The Ising ferromagnet in a field on a three-dimensional net with coordination 6, from its Lee–Yang zeros

The infinite net has sites A, B, C and D in each cell (r₁,r₂,r₃). The bonds are A–A(1,0,0), A–B, A–C(0,1,−1), A–D, A–D(0,0,−1), B–B(1,0,0), B–C, B–D(1,0,0), B–D(1,0,−1), C–C(1,0,0), C–D, C–D(1,−1,0) and their translates, where a bare letter means cell 0. Relative to all spins up, each bond of unlike spins has weight u = e^(−2βJ) = 2/3, and each down spin z = e^(−2βh) = 1/4. Bound p = lim (ln Z)/N per site.

Bounds, including that on the zeros' angle, are rounded outwards (lower ones down, upper ones up). Gaps come from the printed numbers.

By Lee and Yang all zeros lie at z = e^(iθ), so p is the mean of g(x) = ½ ln(9/16 + (1/4)x) over x = 2 − 2cos θ in [0, 4], and g's derivatives alternate in sign. The cluster expansion p = Σ bₖzᵏ gives cₖ = ⟨cos kθ⟩ = −k bₖ, and then ⟨x⟩ = 2 − 2c₁, ⟨x²⟩ = 6 − 8c₁ + 2c₂, and so on.

A cell has four sites of coordination 6, twelve bonds, no triangles and 14 four-rings. Expanding the density of down spins on Weitz's tree of self-avoiding walks gives:
b₁ = u⁶, so c₁ = −64/729
b₂ = 3u¹⁰ − (7/2)u¹², so c₂ ≈ −0.05010
b₃ = 15u¹⁴ − 36u¹⁶ + (64/3)u¹⁸, so c₃ ≈ −0.03303
b₄ = (7/2)u¹⁶ + 81u¹⁸ − (651/2)u²⁰ + 403u²² − (649/4)u²⁴, so c₄ ≈ −0.02590
b₅ = 2u¹⁸ + 44u²⁰ + 412u²² − 2748u²⁴ + 5458u²⁶ − 4564u²⁸ + (6981/5)u³⁰, so c₅ ≈ −0.02119
b₆ = (7/4)u²⁰ + 38u²² + (755/2)u²⁴ + 1676u²⁶ − (43353/2)u²⁸ + 63264u³⁰ − (166635/2)u³² + 52639u³⁴ − (156029/12)u³⁶, so c₆ ≈ −0.01808
The next cₖ are about −0.0158, −0.0140.

For k = 0, 1, …, the moments mₖ = ⟨xᵏ⟩ begin 1, 1586/729, 3508646/531441, then about 22.0986, 77.5038, 279.346. The means of (4 − x)xᵏ begin 1330/729, 1116130/531441, then about 4.30992, 10.8907, 30.6694. These means, and the rules and series below, use the unrounded cₖ.

A Gauss, Radau or Lobatto rule replaces the spectrum by a few weighted nodes with the same moments up to order K, fixing none, one or both ends of x's range as nodes. The others are the roots of a polynomial that is orthogonal under the weight which vanishes at those ends. The rule integrates a Hermite interpolant of g, whose remainder has one sign, so rules with a node at 0 give lower bounds and the others upper bounds.
K = 1: Lobatto gives (665/1458) g(0) + (793/1458) g(4) ≈ −0.131 + 0.121, so p ≥ −0.010.
   Gauss gives g(1586/729), so p ≤ 0.051.
K = 2: Radau gives 0.2831 g(0) + 0.716914 g(3.03465) ≈ −0.08144 + 0.09983, so p ≥ 0.0183.
   Radau gives 0.64041 g(1.1512) + 0.3596 g(4) ≈ −0.05193 + 0.08024, so p ≤ 0.0284.
K = 3: Lobatto gives 0.2003 g(0) + 0.5254 g(2.052) + 0.2743 g(4) ≈ −0.0576 + 0.0191 + 0.0612, so p ≥ 0.0227.
   Gauss, from the roots of x² − 4.139x + 2.402, gives 0.4613 g(0.6981) + 0.5387 g(3.441) ≈ −0.0704 + 0.0950, so p ≤ 0.0246.
K = 4: Radau, from the roots of x² − 5.06056x + 5.19948, gives 0.15231 g(0) + 0.40985 g(1.4335) + 0.43784 g(3.6270) ≈ −0.04382 − 0.01689 + 0.08423, so p ≥ 0.02352.
   Radau, from the roots of x² − 3.13345x + 1.24474, gives 0.35572 g(0.46678) + 0.425680 g(2.66667) + 0.2186 g(4) ≈ −0.068805 + 0.043917 + 0.048779, so p ≤ 0.02390.

Gaps are relative to the last row's midpoint, p ≈ 0.0237.
K | p ≥ | p ≤ | gap/p
5 | 0.023675 | 0.023753 | 0.33%
6 | 0.023707 | 0.023724 | 0.072%
7 | 0.0237139 | 0.0237176 | 0.016%
8 | 0.02371538 | 0.02371618 | 0.0034%
These rules and 8 exact moments took 6 s. Up to K = 1 the lower rules don't beat the trivial p ≥ 0. The cluster expansion begins with about 0.02195 + 0.001566 + 0.0001720 + 2.529×10⁻⁵ ≈ 0.02371. Over a range of z, until the bounds grow wide, K = 8 gives:
z | p ≥ | p ≤
1/10 | 0.009041 | 0.009042
1/4 | 0.023715 | 0.023717
1/2 | 0.05194 | 0.05233
3/4 | 0.081 | 0.095

The magnetization is M = ⟨(15/16)/(9/16 + (1/4)x)⟩. That function's derivatives have the opposite signs, so the K = 8 rules swap sides and give 0.948548 ≤ M ≤ 0.948563. The lowest node of the upper rule for p, x = 0.1574, proves that zeros come within 0.400 radians of z = 1.